Moment hierarchy for the spin-1/2 XY model on a planar tiling (3³.4; 3.4.3.4.3.4.3.4.3.4.3.4), J = (1, 0.8)

Spins 1/2 with Pauli matrices X, Y, Z sit on an infinite planar tiling with the polygons (3³.4; 3.4.3.4.3.4.3.4.3.4.3.4) around its vertices. Its 2D cell has seven sites (A, B1 to B6), and B1(1,0) is B1 shifted by (1,0) cells. Each cell's 18 bonds form two symmetry classes:
class 1, J₁ = 1: B1–B3, B1–B4, B2–B5, B2–B6, B3–B4, B5–B6 (making triangles)
class 2, J₂ = 0.8: A–B1, A–B1(1,0), A–B2, A–B2(1,0), A–B3(1,0), A–B3(1,−1), A–B4, A–B4(1,−1), A–B5, A–B5(0,1), A–B6(1,0), A–B6(0,1) (making a connected net)
H = Σ J (XᵢXⱼ + YᵢYⱼ) counts each bond once. Bound the ground-state energy per site, e.

Bounds and proved ranges are rounded outwards (lower ends down, upper ends up). Gaps and percentages come from the printed numbers.

Let t₁, t₂ be the means of ⟨XX + YY⟩ over each class. Then e = (6/7)t₁ + (48/35)t₂. Averaged over spin rotations about z, a bond has ⟨XX⟩ = ⟨YY⟩ = t/2. Squares give a first bound. Products are symmetrized, so that anticommuting strings cancel, and a string outside H is bounded by ±1.
Call A site 0 and B1, B2, B4, B5, B1(1,0), B2(1,0), B3(1,0), B5(0,1), B6(1,0), B6(0,1), B3(1,−1), B4(1,−1) sites 1 to 12, with T₁ = X₀X₁+X₀X₂+X₀X₃+X₀X₄+X₀X₅+X₀X₆+X₀X₇+X₀X₈+X₀X₉+X₀X₁₀+X₀X₁₁+X₀X₁₂+Y₀Y₁+Y₀Y₂+Y₀Y₃+Y₀Y₄+Y₀Y₅+Y₀Y₆+Y₀Y₇+Y₀Y₈+Y₀Y₉+Y₀Y₁₀+Y₀Y₁₁+Y₀Y₁₂. For V = 16.7 + T₁,
  0 ≤ V² = 278.89 + 33.4 T₁ + T₁².
On average T₁ = 12t₂ and T₁² ≤ 288 + 12t₁, so 12t₁ + 400.8 t₂ ≥ −566.89.
Call B1 site 0 and B3, B4, A, A(−1,0) sites 1 to 4, with T₁ = X₀X₁+X₀X₂+Y₀Y₁+Y₀Y₂ and T₂ = X₀X₃+X₀X₄+Y₀Y₃+Y₀Y₄. For V = 4.1 + T₁ + 0.9 T₂,
  0 ≤ V² = 16.81 + 8.2 T₁ + 7.38 T₂ + T₁² + 1.8 T₁T₂ + 0.81 T₂².
On average T₁ = 2t₁, T₂ = 2t₂, T₁² ≤ 8 + 2t₁, T₁T₂ ≤ 4 + 2t₂ and T₂² ≤ 12, so 18.4 t₁ + 18.36 t₂ ≥ −41.73.
Multiplying by 0.001327 and 0.04572 and adding gives e ≥ −2.66016 + R, with the remainder R = −0.00003 t₁ + 0.00015 t₂ (rounded away from zero). Since t₁ ≤ 2 and t₂ ≥ −2, R ≥ −0.00036. So e ≥ −2.6606.

Any state bounds e from above. These repeat a unit along the given cell vectors, perhaps with commuting or disjoint gates on top, so that interval arithmetic can evaluate them on the infinite lattice.
optimized unit | repeated by | e ≤
21 unentangled spins | (1,1) (1,−2) | −1.1142
21 spins with 54 commuting gates exp(−iθSᶻSᶻ), one a bond, in local axes | (1,1) (1,−2) | −1.1883
one 15-site and two 3-site clusters | (1,1) (1,−2) | −1.1863
one 15-site and two 3-site clusters joined by three 4-site gates | (1,1) (1,−2) | −1.1985

The matrix ⟨P†Q⟩ over any list of operators is positive semidefinite in every state. A ground state averaged over symmetries keeps its energy, so entries can be equated under translations and 12 point operations, and many vanish or coincide by spin symmetries and time reversal. Optimizing over the remaining entries, or moments, is a semidefinite program, whose dual certificate is verified in interval arithmetic. Lists are centred on A and B1, with 1 included, and reach is the sum of an operator's sites' distances from the centre, in bonds. For example, with A, B1, B2, B4 as sites 0 to 3, the matrix's real part includes
P \ Q | X₀ | X₁ | X₂ | iZ₀Y₂ | iZ₀Y₃
X₀ | 1 | (1/2)t₂ | (1/2)t₂ | (1/2)t₂ | (1/2)t₂
X₁ | (1/2)t₂ | 1 | ⟨X₁X₂⟩ | 0 | 0
X₂ | (1/2)t₂ | ⟨X₁X₂⟩ | 1 | −⟨Z₀Z₂⟩ | 0
iZ₀Y₂ | (1/2)t₂ | 0 | −⟨Z₀Z₂⟩ | 1 | ⟨Y₂Y₃⟩
iZ₀Y₃ | (1/2)t₂ | 0 | 0 | ⟨Y₂Y₃⟩ | 1

rung | operators added (how many at each centre) | moments | e ≥ | relative gap to −1.1985 | uncertified t₁, t₂ | seconds
1 | X, Y, Z to reach 1 (39+15); H's own bond strings to reach 1 (24+8) | 24 | −1.7404 | 45% | −0.81, −0.76 | <0.1
2 | X, Y, Z to reach 4 (273+285); H's own bond strings to reach 4 (108+84) | 524 | −1.4858 | 24% | −0.67, −0.67 | 0.4
3 | other Pauli strings on bonds to reach 3 (294+203) | 1294 | −1.3795 | 15% | −0.65, −0.60 | 3
4 | X, Y, Z to reach 6 (597+621); H's own bond strings to reach 6 (264+202); other Pauli strings on bonds to reach 6 (924+707) | 4138 | −1.3794 | 15% | −0.65, −0.60 | 58

Starting from rung 3's −1.3795, each group of operators is either dropped or extended by one shell, and the extensions' gains were used to choose rung 4:
operators | e ≥ if dropped | next reach (how many) | moments | e ≥ if extended
X, Y, Z | −1.4298 | 5 (489+393) | 1434 | −1.3794
H's own bond strings | −1.4452 | 5 (204+164) | 1679 | −1.3795
other Pauli strings on bonds | −1.4858 | 4 (378+294) | 1589 | −1.3794
Dropping other Pauli strings on bonds costs most, 0.1063 or 59% of that rung's gap.

Rung 4 raises the −2.6606 worked out above to −1.3794, with a separate certificate that isn't printed. So −1.3794 ≤ e ≤ −1.1985, which is 0.0843 to 0.2652 below the unentangled state's −1.1142. Minimizing and maximizing a mean under rung 3 and e ≤ −1.1985 bounds it too.
symmetry-averaged mean | rung 4, uncertified | best trial state | proved range
t₁ | −0.649 | −0.609 | −0.667 to −0.097
t₂ | −0.600 | −0.493 | −0.813 to −0.457
XX on A–B3 (2 steps) | 0.251 | not run | −0.350 to 0.780
XX on A–A(1,0) (2 steps) | 0.017 | not run | −0.414 to 0.770
XX on A–B1(0,1) (3 steps) | 0.008 | not run | −0.684 to 0.784
XX on A–B1(0,−1) (3 steps) | −0.034 | not run | −0.446 to 0.400
XX on A–B3(−1,0) (4 steps) | −0.054 | not run | not run

At other values of J₂, rung 3 and a state with commuting gates, its repeating unit and angles chosen afresh for each row, give these bounds, beside the rung's uncertified means:
J₂ | e ≥ | e ≤ | relative gap | t₁ | t₂ | XX on A–B3
0.2 | −0.7667 | −0.7005 | 9.5% | −0.66 | −0.58 | 0.24
0.4 | −0.9697 | −0.8430 | 15% | −0.66 | −0.59 | 0.24
0.6 | −1.1741 | −1.0018 | 17% | −0.65 | −0.60 | 0.24
1 | −1.5860 | −1.2915 | 23% | −0.64 | −0.60 | 0.26
1.2 | −1.7978 | −1.4837 | 21% | −0.53 | −0.65 | 0.21
1.6 | −2.3174 | −2.0659 | 12% | 0.06 | −0.86 | −0.06